Free energy of the three-state Potts antiferromagnet in a field on the triangular lattice

The infinite triangular lattice has a site at each integer (x,y). Bonds join sites that differ by (1,0), (0,1) or (1,−1). Each site has a colour a, b or c. δᵢⱼ is 1 for equal colours, uᵢ is 1 for colour a, and both are otherwise 0. The Boltzmann weight has a factor (2/5)^δᵢⱼ for each bond and 2^uᵢ for each site. Z sums these weights on a box of N sites with free boundaries. Bound p = lim (ln Z)/N, which is −βf per site.

Bounds are rounded outwards (lower ones down, upper ones up). Gaps and percentages come from the printed numbers.

Give the states a, b, c independent probabilities (5/13, 4/13, 4/13) on every site. By Gibbs–Bogoliubov, p is at least any state's entropy plus its mean log weight, here 1.0928 + (171/169) ln(2/5) + (5/13) ln 2, so p ≥ 0.4322.

Order the sites by y, then x, and write the weight as a product of one factor W per site, which depends on that site and on a few earlier ones, its shield. Summing over the last site turns its W into a number R(shield), and so on backwards, so each site multiplies Z by between min R and max R. Moving a positive factor from some sites in one W to their translates in another leaves p unchanged, and can make R more even. Site 0 is the origin, and its shield is the first k of 1, 2, … = (−1,0), (1,−1), (0,−1), (2,−1), (3,−1), (−2,0), (4,−1), (−3,0). Shield states are listed up to exchanging b and c.

With nothing moved, only the sites that interact with site 0 matter.
W = (2/5)^(δ₀₁ + δ₀₂ + δ₀₃) · 2^u₀, so R(aaa) = 16/125 + 2 = 266/125, R(aab) = R(aba) = R(baa) = 8/25 + 2/5 + 1 = 43/25, R(abb) = R(bab) = R(bba) = 4/5 + 4/25 + 1 = 49/25, R(abc) = R(bac) = R(bca) = 4/5 + 2×2/5 = 8/5, R(bbb) = 2 + 8/125 + 1 = 383/125, R(bbc) = R(bcb) = R(bcc) = 2 + 4/25 + 2/5 = 64/25.
Hence 8/5 ≤ e^p ≤ 383/125, and 0.470 ≤ p ≤ 1.120.

At k = 3, move factors from 1,3 to 0,2; 2,3 to 0,1; 1 to 0; 2 to 0 and 3 to 0.
W = (2/5)^(δ₀₁ + δ₀₂ + δ₀₃) · 2^u₀ · (6/5)^(δ₀₁ + δ₀₂ − δ₁₃ − δ₂₃) · (10/11)^(2u₀ − u₁ − u₂) · (6/7)^(u₀ − u₃), so R(aaa) = 2.089, R(aab) = 2.089, R(aba) = R(baa) = 1.874, R(abb) = R(bab) = 0.623 + 0.176 + 0.917 = 1.716, R(abc) = R(bac) = 1.716, R(bba) = 0.661 + 0.269 + 1.167 = 2.097, R(bbb) = 1.742, R(bbc) = 2.047, R(bca) = 1.781, R(bcb) = R(bcc) = 1.741.
Hence, rounding outwards, 1.716 ≤ e^p ≤ 2.097, and 0.539 ≤ p ≤ 0.741.

Next, arbitrary moved factors are optimized for each side separately, the lower one by a local search. The upper bound is then the Markov entropy decomposition, which replaces the entropy per site by that of a site given its shield. Gaps are relative to Δ = p − 0.4134, the gain over uniformly random states, which is 0.213 at the midpoint of the best bounds.
k | shield states | p ≥ | p ≤ | gap/Δ | time
3 | 14 | 0.568 | 0.721 | 72% | 0.1 s
4 | 41 | 0.602 | 0.656 | 25% | 0.1 s
5 | 122 | 0.602 | 0.649 | 22% | 0.2 s
6 | 365 | 0.6211 | 0.6307 | 4.5% | 0.3 s
7 | 1,094 | 0.6220 | 0.6304 | 3.9% | 0.8 s
8 | 3,281 | 0.6253 | 0.6271 | 0.85% | 7 s

Adding (−3,0) at k = 8 divides the gap by 4.7, while adding (3,−1) at k = 5 removes 13% of it. The Bethe approximation, 0.6778, lies 24% of Δ above the best upper bound. At k = 6, the upper bound is 1.120 with nothing moved, 0.9746 with one-site factors, 0.6472 with pairs, 0.6319 with triples and 0.6307 with four-site factors, as with all factors.

The local distribution that attains the k = 8 upper bound has, uncertified, ⟨δᵢⱼ⟩ = 0.212 and ⟨uᵢ⟩ = 0.383, against 0.337 and 0.385 in the product state. With the weight 2^(uᵢ) changed to w^(uᵢ), w = 20/11 gives p ≤ 0.5910 and w = 11/5 gives p ≤ 0.6639. As p is convex in ln w, with slope ⟨uᵢ⟩, chords to p ≥ 0.6253 prove 0.359 ≤ ⟨uᵢ⟩ ≤ 0.405, averaged over sites.